Sharing the kinetic energy among the terms of the potential 10 ln r + √r in two dimensions

In the continuum in two dimensions, H = −∇² + V(r) (ħ = 1, mass ½), with V(r) = 10 ln r + √r. Bound the lowest level E for |m| = 1, |m| = 2 and |m| = 4 by splitting H into two one-term problems. Errors, in brackets, are relative to the kinetic energy.

Bounds are rounded outwards (lower ones down, upper ones up), and the scaled levels ε are rounded down. Errors come from the printed numbers.

Give each term a share x of T = −∇². The lowest level of a sum is at least the sum of the lowest levels, which by scaling are 10[ε − ½ ln(10/x)] for 10 ln r and x^(1/5) ε for √r. Each ε is the level for coefficients of unit size. It depends on λ, where the centrifugal term is (λ² − ¼)/r². Validated node counts bound ε from below. The best shares make ⟨T⟩ equal in the pieces' own ground states. Next, λ²/r² can have its own shares y, so that a piece's kinetic part is proportional to x(−d²/dr² − 1/(4r²)) + yλ²/r², and its own λ is λ√(y/x). The best y make the pieces agree on ⟨1/r²⟩ too. Moments are uncertified, as is a piece's slack, which is its energy in the true state minus its lowest level. Errors are measured from the middle of the true level's interval.

For |m| = 1, λ = 1, and the true level has 3.242078 < E < 3.242079, ⟨T⟩ ≈ 5.22 and ⟨1/r²⟩ ≈ 3.02. With ε = 1.38618 and 2.08626, equal shares give −1.117 + 1.816, or E ≥ 0.69 (49%), and ⟨T⟩ ≈ 10.0 and 0.726. Shares 0.9575 and 0.0425 give 2.13173 + 1.10929, or E ≥ 3.2410 (0.021%), with ⟨T⟩ ≈ 5.22 and 5.22, and ⟨1/r²⟩ ≈ 3.03 and 2.89. With both kinds of share:
term | x | y | own λ | ε | level | ⟨1/r²⟩
10 ln r | 0.952 | 0.9614 | 1.0049 | 1.38903 | 2.131423 | 3.02
√r | 0.048 | 0.0386 | 0.89675 | 2.03778 | 1.110211 | 3.02
This sums to E ≥ 3.24163 (0.0086%), so y removes 58% of the error. The radial function r exp(−½(r/b)²) has ⟨H⟩ ≈ 2/b² + 2.11392 + 10 ln b + 1.133√b. At b = 0.619 that is 5.220 − 2.683 + 0.891, so E ≤ 3.43 (3.6%). The radial function r exp(−½(r/b)^1.4) has ⟨H⟩ ≈ 0.855772/b² + 6.17666 + 10 ln b + 1.39694√b. At b = 0.405 that is 5.21733 − 2.86202 + 0.88901, so E ≤ 3.2444 (0.044%).

For |m| = 2, λ = 2, and the true level has 8.042315 < E < 8.042316, ⟨T⟩ ≈ 5.28 and ⟨1/r²⟩ ≈ 0.969. With ε = 1.84437 and 2.48857, equal shares give 3.465 + 2.166, or E ≥ 5.63 (46%), and ⟨T⟩ ≈ 10.0 and 0.867. Shares 0.9477 and 0.0523 give 6.662188 + 1.379273, or E ≥ 8.04146 (0.016%), with ⟨T⟩ ≈ 5.28 and 5.27, and ⟨1/r²⟩ ≈ 0.971 and 0.941. With both kinds of share:
term | x | y | own λ | ε | level | ⟨1/r²⟩
10 ln r | 0.939 | 0.9508 | 2.0125 | 1.84897 | 6.662076 | 0.969
√r | 0.061 | 0.0492 | 1.7962 | 2.41453 | 1.380062 | 0.969
This sums to E ≥ 8.04213 (0.0035%), so y removes 78% of the error. The radial function r² exp(−½(r/b)^1.4) has ⟨H⟩ ≈ 1.094055/b² + 9.52934 + 10 ln b + 1.636762√b. At b = 0.455 that is 5.28465 + 1.65476 + 1.10406, so E ≤ 8.0435 (0.022%).

For |m| = 4, λ = 4, and the true level has 13.901857 < E < 13.901858, ⟨T⟩ ≈ 5.36 and ⟨1/r²⟩ ≈ 0.284. With ε = 2.39627 and 3.08742, equal shares give 8.984 + 2.688, or E ≥ 11.67 (42%), and ⟨T⟩ ≈ 10.0 and 1.08. Shares 0.9329 and 0.0671 give 12.102488 + 1.798623, or E ≥ 13.90111 (0.014%), with ⟨T⟩ ≈ 5.36 and 5.36, and ⟨1/r²⟩ ≈ 0.284 and 0.279. With both kinds of share:
term | x | y | own λ | ε | level | ⟨1/r²⟩
10 ln r | 0.92 | 0.9352 | 4.0329 | 2.40323 | 12.102466 | 0.284
√r | 0.08 | 0.0648 | 3.6000 | 2.98175 | 1.799241 | 0.284
This sums to E ≥ 13.90170 (0.0029%), so y removes 79% of the error. The radial function r⁴ exp(−½(r/b)^1.4) has ⟨H⟩ ≈ 1.4815234/b² + 13.53202 + 10 ln b + 1.98579√b. At b = 0.526 that is 5.354723 + 7.107479 + 1.440211, so E ≤ 13.90242 (0.010%).